Weighted clusters for the mixed-spin (1, 1/2) Heisenberg model on the deltoidal trihexagonal lattice with the diagonals of its squares, J = (1, 1, 0.5, 1)

Spins 1 (A and B sites) and 1/2 (C sites) sit on the infinite deltoidal trihexagonal lattice with the diagonals of its squares. Its 2D cell has six sites (A, B1 to B3, C1, C2), and B1(−1,1) is B1 shifted by (−1,1) cells. Each cell's 24 bonds form four symmetry classes:
class 1, J₁ = 1: A–B1, A–B1(−1,1), A–B2, A–B2(−1,0), A–B3, A–B3(0,1) (making a connected net)
class 2, J₂ = 1: B1–C1, B1–C2, B2–C1, B2–C2(0,1), B3–C1(−1,0), B3–C2 (making a connected net)
class 3, J₃ = 0.5: B1–B2, B1–B2(0,−1), B1–B3, B1–B3(1,0), B2–B3(1,0), B2–B3(0,1) (diagonals, making a connected net)
class 4, J₄ = 1: A–C1, A–C1(−1,0), A–C1(−1,1), A–C2, A–C2(0,1), A–C2(−1,1) (diagonals, making a connected net)
H = Σ J Sᵢ·Sⱼ counts each bond once, with ħ = 1. Bound the ground-state energy per site, e.

Bounds are rounded outwards (lower ones down, upper ones up), and a tiny safety margin can shift even round values. Unless stated otherwise, gaps and percentages come from the printed numbers.

Let c₁, c₂, c₃, c₄ be the means of ⟨S·S⟩ over each class. Then e = c₁ + c₂ + 0.5 c₃ + c₄. Adding angular momenta shows 3c₄ ≥ −2 on a three-arm star (C1, A, A(1,0), A(1,−1)) and 2c₁ + 2c₂ + c₃ + c₄ ≥ −3 on a tetrahedron (C1, A, B1, B2). Multiplying by 1/6 and 0.5 and summing gives e ≥ −1.8334.

Any state bounds e from above. These repeat a unit along the given cell vectors, perhaps with commuting or disjoint gates on top, so that interval arithmetic can evaluate them on the infinite lattice.
optimized unit | repeated by | e ≤
18 unentangled spins | (1,1) (1,−2) | −0.9749
18 spins with 72 commuting gates exp(−iθSᶻSᶻ), one a bond, in local axes | (1,1) (1,−2) | −1.1280
one 11-site and one 7-site cluster | (1,1) (1,−2) | −1.0825
one 11-site and one 7-site cluster joined by five 3-site gates | (1,1) (1,−2) | −1.1269

For Anderson's cluster bound, spread one cell's total couplings, 6 for c₁, 6 for c₂, 3 for c₃ and 6 for c₄, over the matching terms in a cluster, to make an operator W. Averaged over its symmetry copies, ⟨W⟩ = 6e in the ground state, so e ≥ λ/6 for its lowest eigenvalue λ. The weights can be tuned, and other terms added with weights that cancel over equivalent places, since neither changes that average. These are six of 50 clusters tried with tuned weights, each the best trade-off of bound and simplicity in its size range, except V, picked as a weaker contrast:
I, a triangle with two of its 14 neighbours: A, B2, C1, B1, A(1,0)
II, C1 with five of its six neighbours: C1, B1, B2, B3(1,0), A, A(1,−1)
III, C1 with its six neighbours: C1, B1, B2, B3(1,0), A, A(1,0), A(1,−1)
IV, B1 with its eight neighbours: B1, C1, C2, A, A(1,−1), B2, B3, B2(0,−1), B3(1,0)
V, C1 with its six neighbours and three further sites: C1, B1, B2, B3(1,0), A, A(1,0), A(1,−1), C2(1,1), C2(1,−1), C2(−1,1)
VI, B1 with its eight neighbours and two further sites: B1, C1, C2, A, A(1,−1), A(1,0), A(0,−1), B2, B3, B2(0,−1), B3(1,0)

The table has certified lower bounds on e, with the number of free weights in brackets. The gap is from a row's best bound to the best trial state's energy, relative to that energy's magnitude, 1.1280.
cluster | sites | bonds by class | equal weights | tuned weights | added pair terms | added four-site terms | gap | seconds
I | 5 | 3+2+1+2 | −2.0012 | −1.8295 (4) | −1.7999 (6) | −1.7997 (8) | 60% | <0.1
II | 6 | 4+3+3+2 | −1.8205 | −1.6237 (3) | −1.5976 (5) | −1.5552 (11) | 38% | 0.1
III | 7 | 6+3+3+3 | −1.4649 | none free | none free | none free | 30% | <0.1
IV | 9 | 6+6+6+4 | −1.6310 | −1.4483 (3) | −1.4476 (5) | −1.4416 (11) | 28% | 0.9
V | 10 | 6+3+3+6 | −1.7513 | −1.4649 (1) | none free | none free | 30% | 0.9
VI | 11 | 10+6+6+6 | −1.6164 | −1.3922 (5) | −1.3912 (12) | not run | 23% | 19
On VI, tuned weights close 46% of the gap from −1.6164 and added pair terms 0.20%. The 9 sites of IV beat the 10 of V by 0.0233.

Number the sites of VI from 1 to 11. Each row's terms share its weight evenly.
for | terms | equal weight | mean in a ground state of that W | tuned weight
c₁ | 1–4, 1–5 | 1.2 | 0.835 | 2.58
c₁ | 4–8, 4–9, 5–10, 5–11 | 2.4 | −1.363 | 2.5
c₁ | 6–8, 6–11, 7–9, 7–10 | 2.4 | −1.304 | 0.92
c₂ | 1–2, 1–3 | 2 | −0.589 | 2.51
c₂ | 2–8, 2–11, 3–9, 3–10 | 4 | 0.449 | 3.49
c₃ | 1–8, 1–9, 1–10, 1–11 | 2 | −1.093 | 2.45
c₃ | 8–11, 9–10 | 1 | 0.703 | 0.55
c₄ | 2–4, 2–5, 3–4, 3–5 | 4 | −0.559 | 4.6
c₄ | 2–6, 3–7 | 2 | −0.599 | 1.4
Equal weights let c₁ be −1.363 on 4–8 but 0.835 on the equivalent 1–4. Tuning gives these two terms the weights 0.63 and 1.3, and both means become −0.680 in a mixture of the tuned W's lowest states. For total Sᶻ = 0, 1, 2, 3, 4, W's lowest levels are −8.3541, −8.3541, −8.3480, −8.2101, −7.8913, and no other sector goes below the least of them. With these rounded weights, interval Cholesky factorization proves W ≥ −8.3541, so e ≥ −1.3924. The table's −1.3922 comes from a separate certificate, with the weights tuned to seven decimals.

That optimum still tells apart operators that the lattice makes equivalent. Added terms equalize the sets (a) and (b) in turn, each the best of up to four tried, using three of the seven further free weights.
set | added terms | mean just before its turn | weight
(a) | (S·S)² on 1–4, 1–5 | 1.589 | −0.11
(a) | (S·S)² on 4–8, 4–9, 5–10, 5–11 | 1.645 | 0.08
(a) | (S·S)² on 6–8, 6–11, 7–9, 7–10 | 1.648 | 0.03
(b) | (S·S)² on 4–5 | 1.091 | −0.14
(b) | (S·S)² on 4–6, 4–7, 5–6, 5–7 | 1.118 | 0.14
The nine earlier weights are now 2.5, 2.51, 0.99, 2.53, 3.47, 2.44, 0.56, 4.6, 1.4. With this rounding, W ≥ −8.3491, so e ≥ −1.3916, a gain of 0.0008. With unrounded weights, the two steps bring 57% and 43% of the gain. The table's −1.3912 comes from a separate certificate, with all twelve free weights tuned to seven decimals.

The best lower bound is the table's entry for VI with added pair terms, whose certificate isn't printed. So −1.3912 ≤ e ≤ −1.1280, which is 0.1531 to 0.4163 below the unentangled state's −0.9749.
uncertified mean | optimum of cluster VI | best trial state | difference × coefficient in e
c₁ | −0.6821 | −0.4774 | 0.2047
c₂ | 0.0834 | 0.0444 | −0.0390
c₃ | −0.5291 | −0.5114 | 0.0089
c₄ | −0.5278 | −0.4393 | 0.0885
The last column adds up to 0.2631, which differs from cluster VI's gap of 0.2632 owing to rounding.

Retuning cluster IV, without added terms, at other values of J₂ gives these bounds, beside its uncertified means:
J₂ | e ≥ | c₁ | c₂ | c₃ | c₄
0.25 | −1.5617 | −0.73 | 0.19 | −0.42 | −0.67
0.5 | −1.5173 | −0.70 | 0.17 | −0.46 | −0.67
0.75 | −1.4778 | −0.67 | 0.15 | −0.49 | −0.67
1.25 | −1.4540 | −0.62 | −0.06 | −0.48 | −0.52
1.5 | −1.4911 | −0.74 | −0.29 | −0.18 | −0.22
2 | −1.7276 | −1.17 | −0.58 | 0.56 | 0.32
Used as a trial state at another J₂, the original ground state has energy e + (c₂)(J₂ − 1), which can't be below that row's bound. Since e ≤ −1.1280, J₂ = 2 gives c₂ ≥ (−1.7276 + 1.1280)/1 ≥ −0.600.